Bounding H² instead of H: eight Pauli strings on five qubits

Each site has a spin ½ with Pauli matrices X, Y, Z, and a string is a product of these. Enclose the lowest eigenvalue E₀ of
  (a) H = Z₁Z₃ − Z₁X₄ + X₂Z₄ + X₂Y₅ + 2X₁Y₂X₅ − Y₁Z₂Y₅ − 2X₂Y₄X₅ + Z₂Z₄Y₅
  (b) H = −Z₁Z₃ + Z₁X₄ + X₂Z₄ + X₂Y₅ + X₁Y₂X₅ + Y₁Z₂Y₅ − X₂Y₄X₅ + Z₂Z₄Y₅

Bounds are rounded outwards (lower ones down, upper ones up). Percentages come from the rounded numbers as printed.

(a) A sum Σ aP of mutually anticommuting strings squares to Σ a², so it is at least −√(Σ a²). Splitting the terms into such groups,
  Z₁Z₃ − Y₁Z₂Y₅ ≥ −√(1 + 1) = −√2
  −Z₁X₄ + X₂Z₄ + 2X₁Y₂X₅ − 2X₂Y₄X₅ ≥ −√(1 + 1 + 4 + 4) = −√10
  X₂Y₅ + Z₂Z₄Y₅ ≥ −√(1 + 1) = −√2
and E₀ ≥ −2√2 − √10 ≥ −5.9908.

In H², only commuting pairs leave cross terms:
  2(Z₁Z₃)(−Z₁X₄) = −2Z₃X₄
  2(Z₁Z₃)(X₂Z₄) = 2Z₁X₂Z₃Z₄
  2(Z₁Z₃)(X₂Y₅) = 2Z₁X₂Z₃Y₅
  2(Z₁Z₃)(−2X₂Y₄X₅) = −4Z₁X₂Z₃Y₄X₅
  2(Z₁Z₃)(Z₂Z₄Y₅) = 2Z₁Z₂Z₃Z₄Y₅
  2(−Z₁X₄)(X₂Y₅) = −2Z₁X₂X₄Y₅
  2(X₂Z₄)(X₂Y₅) = 2Z₄Y₅
  2(X₂Y₅)(2X₁Y₂X₅) = 4X₁Z₂Z₅
  2(2X₁Y₂X₅)(Z₂Z₄Y₅) = −4X₁X₂Z₄Z₅
  2(−Y₁Z₂Y₅)(−2X₂Y₄X₅) = 4Y₁Y₂Y₄Z₅
  2(−Y₁Z₂Y₅)(Z₂Z₄Y₅) = −2Y₁Z₄
So H² = 14 − 2Z₃X₄ + 2Z₁X₂Z₃Z₄ + 2Z₁X₂Z₃Y₅ − 4Z₁X₂Z₃Y₄X₅ + 2Z₁Z₂Z₃Z₄Y₅ − 2Z₁X₂X₄Y₅ + 2Z₄Y₅ + 4X₁Z₂Z₅ − 4X₁X₂Z₄Z₅ + 4Y₁Y₂Y₄Z₅ − 2Y₁Z₄.

Grouping again,
  −2Z₃X₄ + 2Z₁X₂Z₃Z₄ − 4Z₁X₂Z₃Y₄X₅ − 4X₁X₂Z₄Z₅ + 4Y₁Y₂Y₄Z₅ ≤ √(4 + 4 + 16 + 16 + 16) = 2√14
  −2Y₁Z₄ + 2Z₁X₂Z₃Y₅ + 2Z₁Z₂Z₃Z₄Y₅ ≤ √(4 + 4 + 4) = 2√3
  4X₁Z₂Z₅ − 2Z₁X₂X₄Y₅ + 2Z₄Y₅ ≤ √(16 + 4 + 4) = 2√6
Thus H² ≤ 14 + 2√3 + 2√6 + 2√14 and E₀ ≥ −5.4632.

For an upper bound, take these blocks side by side (unnormalized, with Z = 1 on ↑):
  (3 − i)|↑↑⟩ − 7|↓↑⟩ on sites 1 and 3, with ⟨X₁⟩ = −42/59, ⟨Y₁⟩ = −14/59, ⟨Z₁⟩ = ⟨Z₁Z₃⟩ = −39/59
  |↑↑↑⟩ − 5i|↑↑↓⟩ − |↑↓↑⟩ + 6i|↑↓↓⟩ + 7|↓↑↑⟩ + 4i|↓↑↓⟩ − 3|↓↓↑⟩ + 2i|↓↓↓⟩ on sites 2, 4 and 5, with ⟨X₄⟩ = −88/141, ⟨X₂Z₄⟩ = −56/141, ⟨X₂Y₅⟩ = −34/47, ⟨Y₂X₅⟩ = 110/141, ⟨Z₂Y₅⟩ = ⟨Z₂Z₄Y₅⟩ = −22/47, ⟨X₂Y₄X₅⟩ = 22/47
A term's mean is the product of its parts' means in the blocks. This gives ⟨H⟩ = −39/59 − (−39/59)·(−88/141) − 56/141 − 34/47 + 2·(−42/59)·(110/141) − (−14/59)·(−22/47) − 2·(22/47) − 22/47 ≤ −4.8201.

Hence −5.4632 ≤ E₀ ≤ −4.8201, a gap of 13% of the trial energy's depth below the spectrum's mean (at 0). Numerically (uncertified) E₀ ≈ −5.1715, so the upper bound has 55% of the slack.

(b) Grouping the terms,
  Z₁X₄ + X₂Z₄ + X₁Y₂X₅ + Y₁Z₂Y₅ ≥ −√(1 + 1 + 1 + 1) = −2
  −X₂Y₄X₅ + X₂Y₅ + Z₂Z₄Y₅ ≥ −√(1 + 1 + 1) = −√3
  −Z₁Z₃ ≥ −1
and E₀ ≥ −3 − √3 ≥ −4.7321.

The cross terms are
  2(−Z₁Z₃)(Z₁X₄) = −2Z₃X₄
  2(−Z₁Z₃)(X₂Z₄) = −2Z₁X₂Z₃Z₄
  2(−Z₁Z₃)(X₂Y₅) = −2Z₁X₂Z₃Y₅
  2(−Z₁Z₃)(−X₂Y₄X₅) = 2Z₁X₂Z₃Y₄X₅
  2(−Z₁Z₃)(Z₂Z₄Y₅) = −2Z₁Z₂Z₃Z₄Y₅
  2(Z₁X₄)(X₂Y₅) = 2Z₁X₂X₄Y₅
  2(X₂Z₄)(X₂Y₅) = 2Z₄Y₅
  2(X₂Y₅)(X₁Y₂X₅) = 2X₁Z₂Z₅
  2(X₁Y₂X₅)(Z₂Z₄Y₅) = −2X₁X₂Z₄Z₅
  2(Y₁Z₂Y₅)(−X₂Y₄X₅) = −2Y₁Y₂Y₄Z₅
  2(Y₁Z₂Y₅)(Z₂Z₄Y₅) = 2Y₁Z₄
So H² = 8 − 2Z₃X₄ − 2Z₁X₂Z₃Z₄ − 2Z₁X₂Z₃Y₅ + 2Z₁X₂Z₃Y₄X₅ − 2Z₁Z₂Z₃Z₄Y₅ + 2Z₁X₂X₄Y₅ + 2Z₄Y₅ + 2X₁Z₂Z₅ − 2X₁X₂Z₄Z₅ − 2Y₁Y₂Y₄Z₅ + 2Y₁Z₄.

Grouping again,
  −2Z₃X₄ + 2Y₁Z₄ − 2Z₁X₂Z₃Z₄ − 2X₁X₂Z₄Z₅ − 2Y₁Y₂Y₄Z₅ ≤ √(4 + 4 + 4 + 4 + 4) = 2√5
  2Z₁X₂Z₃Y₄X₅ − 2Z₁X₂Z₃Y₅ − 2Z₁Z₂Z₃Z₄Y₅ ≤ √(4 + 4 + 4) = 2√3
  2X₁Z₂Z₅ + 2Z₁X₂X₄Y₅ + 2Z₄Y₅ ≤ √(4 + 4 + 4) = 2√3
Thus H² ≤ 8 + 4√3 + 2√5 and E₀ ≥ −4.4046.

For an upper bound, start from the uniform mixture with Z₁Z₃ = 1, Z₁X₄ = X₂Y₅ = −1. With c = cos θ and s = sin θ, U = exp(iθG/2) has U†PU = cP + i·sPG if P anticommutes with G. Apply U in turn for
  G = Z₁X₂Y₄, c₁ = 21/29, s₁ = 20/29
  G = Y₄Z₅, c₂ = 12/13, s₂ = −5/13
  G = Y₂Z₄, c₃ = 12/13, s₃ = 5/13
  G = Y₁Y₂Z₃X₅, c₄ = 12/13, s₄ = 5/13
Only products of the fixed strings have nonzero means in the starting state, so ⟨Z₁Z₃⟩ = c₄ = 12/13, ⟨Z₁X₄⟩ = −c₁c₂c₃c₄ = −36288/63713, ⟨X₂Z₄⟩ = −s₁c₂c₃c₄ = −34560/63713, ⟨X₂Y₅⟩ = −c₂c₃ = −144/169, ⟨X₁Y₂X₅⟩ = −s₄ = −5/13, ⟨Y₁Z₂Y₅⟩ = 0, ⟨X₂Y₄X₅⟩ = −s₂c₄ = 60/169, ⟨Z₂Z₄Y₅⟩ = −c₂s₃ = −60/169. This gives ⟨H⟩ = −12/13 − 36288/63713 − 34560/63713 − 144/169 − 5/13 − 60/169 − 60/169 ≤ −3.9818.

Hence −4.4046 ≤ E₀ ≤ −3.9818, a gap of 11% of the trial energy's depth below the spectrum's mean (at 0). Numerically E₀ ≈ −4.2037, so the upper bound has 52% of the slack.